Two-dimensional H in an anisotropic trap, odd in x and z: a moment bootstrap for the energy, and which identities to add

An electron moves in the xz plane at distance r from a charge 1 fixed at the origin, and at distance ρ from the z axis. A harmonic trap centred on the origin has frequency 0.8 along z and 0.25 across. E is the lowest level that is odd in x and z. In atomic units
  H = −∇²/2 + V, with V = −1/r + ρ²/32 + 8z²/25.
A large variational calculation gives E ≈ 1.115758 (computed). The task is to prove a lower bound without a basis set.

The configurations are 0 ≤ ρ ≤ r, and V = −1/r + 8r²/25 − 231ρ²/800. The lowest state is unique and has no nodes beyond those that its symmetry forces, so it is χ times a function of r and ρ², where χ = xz. As ∇²χ = 0, ∇²(χf) = χΔf, where Δf = ∇²f + 2∇χ·∇f/χ. Then, off the axis,
  |∇r|² = 1, |∇ρ|² = 1, ∇r·∇ρ = ρ/r, Δr = 5/r, Δρ = 2/ρ.

Let ψ be the lowest state, ⟨X⟩ the mean of X with weight |ψ|², and g = ∇ ln(ψ/χ). For any function f, ⟨f(H − E)⟩ = 0, which after integrating by parts reads
  ⟨f|g|²/2 + f(V − E) − Δf/4⟩ = 0.
For any vector field Y, integrating by parts gives
  ⟨Y·g + div Y/2⟩ = 0,
where div includes the weight |χ|², so that div(h∇v) = ∇h·∇v + hΔv. Here Y and ∇f must stay bounded near the charges, have no jumps, and grow at most like a power, so that no boundary term is left. The bootstrap keeps a few of these identities, forgets that they come from a wave function, and allows any probability distribution of the configuration and of g that satisfies them. The bound is the lowest energy of any allowed distribution. An identity that this distribution already satisfies can't improve it alone. One that it violates may not either, if other distributions tie with it. To prove a bound, add the identities with multipliers, so that f and Y become sums, and κ multiplies the virial theorem, ⟨|g|²/2 − V′/2⟩ = 0, where V′ is the derivative of V with respect to a dilation, which multiplies each term by its degree in length. Completing the square in g gives
  ⟨f(V − E) − κV′/2 − Δf/4 + div Y/2 − |Y|²/(2(f + κ))⟩ ≤ 0, provided that f ≥ 0 and f + κ ≥ 0.
So if the function in these brackets is nowhere negative with E₀ in place of E, then (E − E₀)⟨f⟩ ≥ 0, and E ≥ E₀. “Proved” means that this was verified rigorously for all configurations by Bernstein subdivision. Proved bounds are rounded down, and the gaps and their percentages come from the bounds and E as printed. Limits are for ε → 0⁺, and a vanishing probability can still add to a mean that is large there. The distributions are rounded, so they meet even the kept identities only to within about 3% of their terms.

Each round scans a list of 17 simple identities for single additions, taking each f with its matching Y. It also looks for groups, by adding all the identities up to some degree and, if they gain, dropping the least useful in turn. It sets aside additions that gain too little, are numerically doubtful, or would bring more than 6 new identities or 17 in all. Of the rest it keeps the one with the largest estimate of ln(old gap/new gap)/(n + 1), even if another has a better bound. Here n is the number of identities added, and the gap is to the computed E. Any other additions shown are picked afterwards, and only if their bounds are worse and don't nearly tie. The tests on the distributions also come afterwards, and play no part in the choice.

Start with (1) and (2):
  (1) f = 1: ⟨|g|²⟩/2 − ⟨1/r⟩ + 8⟨r²⟩/25 − 231⟨ρ²⟩/800 − E = 0.
  (2) Y = ∇r: ⟨∇r·g⟩ + 5⟨1/r⟩/2 = 0.
With f = 1 and Y = 0.9∇r, E ≥ 0.28 is proved, which leaves a gap of 0.84 to the computed E.
The allowed distribution with the lowest energy is about this one (computed), which no wave function has:
  probability 1 at r = 2.74, ρ = 2.74 (perpendicular to the axis), with g = −0.9∇r

Round 1. Some of the candidate identities, tested on this distribution with E = 0.28:
  (3) f = r: ⟨r|g|²⟩/2 − 5⟨1/r⟩/4 − 1 + 8⟨r³⟩/25 − 231⟨rρ²⟩/800 − E⟨r⟩ = 0.
    Here the left side is 1.11 − 0.46 − 1.00 + 6.58 − 5.94 − 0.77 ≈ −0.48.
  (4) Y = r∇r: ⟨r∇r·g⟩ + 3 = 0.
    Here the left side is −2.47 + 3.00 ≈ 0.53.
  (5) The virial theorem, from ⟨[H, G]⟩ = 0 for the generator G of dilations: ⟨|g|²⟩/2 − ⟨1/r⟩/2 − 8⟨r²⟩/25 + 231⟨ρ²⟩/800 = 0.
    Here the left side is 0.41 − 0.18 − 2.40 + 2.17 ≈ 0.00.
  (6) Y = ρ∇ρ: ⟨ρ∇ρ·g⟩ + 3/2 = 0.
    Here the left side is −2.47 + 1.50 ≈ −0.97.
Adding identities to those kept so far would give (computed):
  (3) and (4): E ≥ 0.38
  (5): no gain (meaning under about 1% of what is left to gain)
  (4) and (6): E ≥ 1.05
  (6): E ≥ 0.54
  (4): E ≥ 0.38
Keep (4) and (6). With f = 1 and Y = (0.43 + 0.66r)∇r − 0.46ρ∇ρ, E ≥ 1.051 is proved, which leaves a gap of 0.065.
The allowed distribution with the lowest energy is about this one (computed), which no wave function has:
  probability 0.71 at r = 1.49, ρ = 0.01 (at 0° to the axis), with g = −1.41∇r + 0.0046∇ρ
  probability 0.29 at r = 4.14, ρ = 4.14 (perpendicular to the axis), with g = −3.16∇r + 1.9∇ρ

Round 2. Some of the candidate identities, tested on this distribution with E = 1.051:
  (3) as above.
    Here the left side is 2.00 − 0.68 − 1.00 + 7.34 − 5.94 − 2.37 ≈ −0.65.
  (7) Y = rρ∇ρ: ⟨rρ∇ρ·g⟩ + 3⟨r⟩/2 + ⟨ρ²/r⟩/2 = 0.
    Here the left side is −6.26 + 3.39 + 0.60 ≈ −2.27.
  (5) as above.
    Here the left side is 0.94 − 0.27 − 2.09 + 1.44 ≈ 0.02.
  (8) f = ρ²: ⟨ρ²|g|²⟩/2 − 3/2 − ⟨ρ²/r⟩ + 8⟨r²ρ²⟩/25 − 231⟨ρ⁴⟩/800 − E⟨ρ²⟩ = 0.
    Here the left side is 3.9 − 1.5 − 1.2 + 27.3 − 24.6 − 5.2 ≈ −1.3.
  (9) Y = ρ²∇r: ⟨ρ²∇r·g⟩ + 7⟨ρ²/r⟩/2 = 0.
    Here the left side is −6.26 + 4.20 ≈ −2.06.
  (10) Y = r²∇r: ⟨r²∇r·g⟩ + 7⟨r⟩/2 = 0.
    Here the left side is −8.49 + 7.90 ≈ −0.59.
Adding identities to those kept so far would give (computed):
  (3): no gain
  (5): no gain
  (8) and (9): E ≥ 1.061
  (3), (5), (7) and (10): E ≥ 1.112
Keep (3), (5), (7) and (10). Leaving one of them out would give, for example (computed):
  (3), (5) and (7) alone: no gain
  (3), (7) and (10) alone: E ≥ 1.104
With f = 1 + 0.813r, Y = (0.9034 + 0.784r + 0.65r²)∇r + (−0.234ρ − 0.482rρ)∇ρ and κ = 0.3, E ≥ 1.112 is proved, which leaves a gap of 0.0038.

Round 3. Some of the candidate identities:
  (11) f = r³: ⟨r³|g|²⟩/2 − 21⟨r⟩/4 − ⟨r²⟩ + 8⟨r⁵⟩/25 − 231⟨r³ρ²⟩/800 − E⟨r³⟩ = 0.
  (12) Y = r³∇r: ⟨r³∇r·g⟩ + 4⟨r²⟩ = 0.
Adding identities to those kept so far would give (computed):
  (8) and (9): E ≥ 1.1123
  (9): E ≥ 1.1123
  (11) and (12): E ≥ 1.1136
Keep (11) and (12). Leaving one of them out would give, for example (computed):
  (11) alone: E ≥ 1.1126
With f = 1 + 0.5916r + 0.001r³, Y = (0.7493 + 0.759r + 0.47r² + 0.0052r³)∇r + (−0.2615ρ − 0.3691rρ)∇ρ and κ = 0.23, E ≥ 1.1134 is proved, which leaves a gap of 0.0024.
The allowed distribution with the lowest energy is left out, because once rounded it would make an addition that gains look useless.

Round 4. Some of the candidate identities:
  (13) Y = r²ρ∇ρ: ⟨r²ρ∇ρ·g⟩ + 3⟨r²⟩/2 + ⟨ρ²⟩ = 0.
  (14) f = rρ²: ⟨rρ²|g|²⟩/2 − 3⟨r⟩/2 − 9⟨ρ²/r⟩/4 − ⟨ρ²⟩ + 8⟨r³ρ²⟩/25 − 231⟨rρ⁴⟩/800 − E⟨rρ²⟩ = 0.
  (15) f = r²: ⟨r²|g|²⟩/2 − 3 − ⟨r⟩ + 8⟨r⁴⟩/25 − 231⟨r²ρ²⟩/800 − E⟨r²⟩ = 0.
Adding identities to those kept so far would give (computed):
  (8), (9), (13) and (14): E ≥ 1.11410
  (15): E ≥ 1.11358
  (8) and (9): E ≥ 1.11366
  (9): no gain
Keep (8), (9), (13) and (14). Leaving one of them out would give, for example (computed):
  (8), (9) and (13) alone: E ≥ 1.11376
  (8), (9) and (14) alone: E ≥ 1.11373
With f = 1 + 0.3727r − 0.0082ρ² + 0.000004r³ + 0.001rρ², Y = (0.6145 + 0.7119r + 0.32r² − 0.018ρ² − 0.0026r³)∇r + (−0.3324ρ − 0.243rρ + 0.005r²ρ)∇ρ and κ = 0.14, E ≥ 1.11404 is proved, which leaves a gap of 0.0017.
One more round was tried, but did not end in a better proved bound.

With 14 identities, the gap is 0.21% of the first one.